Temple and Schur bounds for Ni₂Mn₂ as a square with coupled diagonals

Sites 1, 3 are Ni²⁺ (s = 1); sites 2, 4 are Mn²⁺ (s = 5/2). H = Σ J Sᵢ·Sⱼ over 6 bonds (model values, cm⁻¹):
J = 12 on 1–3
J = 5 on 2–3
J = 4 on 1–2, 2–4
J = 2 on 1–4, 3–4
Bound E(S), the lowest energy of total spin S, and find the ground state's spin.

Bounds are rounded outwards (lower ones down, upper ones up), and the squared elements w and the terms of Schur's sum are rounded up. Errors and differences come from the printed numbers.

With S(…) summing spins, H is H₀ = 12 S₁·S₃ + 2 S(1,3)·S₄ + 4 S(1,3,4)·S₂ plus V = S₂·S₃. If S(1,3) and S(1,3,4) have spins a and b, H₀ has Kambe's levels ε = 5 a(a+1) − b(b+1) + 2 S(S+1) − 50.25. Also S₂·S₃ ≥ −1×(5/2 + 1) = −3.5.

By Weyl, a sector's nth level is at least its nth ε − 3.5; ρ is this bound for n = 2. Its first Kambe state has ⟨H⟩ = η ≥ E, where each bond of V adds J × projection factors × the dot product of the groups it joins. V's squared elements w to other states follow from 6j symbols, and only nonzero ones are listed. Temple gives E ≥ η − Σw/(ρ − η) if η < ρ. The Schur complement gives E ≥ L if L < ρ and Σ w/(ε − 3.5 − L) ≤ η − L.

S = 0, 3 multiplets: (a, b) = (0, 5/2) at ε = −59, (1, 5/2) at −49, (2, 5/2) at −29.
  η = −59 + 0 = −59, and ρ = −52.5.
  To (1, 5/2) at −49: w < 5.834
  Temple: E ≥ −59 − 5.834/6.5 ≥ −59.898.
  Schur: L = −59.8 works, as 5.834/7.3 ≤ 0.7992 ≤ 0.8.

S = 1, 7 multiplets: (a, b) = (0, 5/2) at ε = −55, (1, 7/2) at −52, (1, 5/2) at −45, (1, 3/2) at −40, …
  η = −55 + 0 = −55, and ρ = −55.5.
  To (1, 7/2) at −52: w < 0.635
  To (1, 5/2) at −45: w < 4.577
  To (1, 3/2) at −40: w < 0.6223
  Temple fails, as η ≥ ρ.
  Schur: L = −56.365 works, as 0.635/0.865 + 4.577/7.865 + 0.6223/12.865 ≤ 0.7342 + 0.582 + 0.0484 = 1.3646 ≤ 1.365.

Diagonalization certifies −59.58380 ≤ E(0) ≤ −59.58379. Errors from that upper end, relative to η − E ≈ −59 + 59.58379 = 0.58379, with Schur and Ritz keeping the lowest Kambe states exactly:
  Weyl: ≥ −62.5 (500%)
  Temple: ≥ −59.898 (54%)
  1 state: ≥ −59.8 (37%), ≤ −59 (100%)
  2 states: ≥ −59.58417 (0.065%), ≤ −59.5787 (0.87%)

For other spins Weyl gives E(2) ≥ −50.5 from (0, 5/2), E(3) ≥ −38.5 from (0, 5/2), E(4) ≥ −22.5 from (0, 5/2), and no less for the rest. So S = 0 is lowest, by between −56.365 + 59.58379 = 3.21879 and −55 + 59.5838 = 4.5838 cm⁻¹.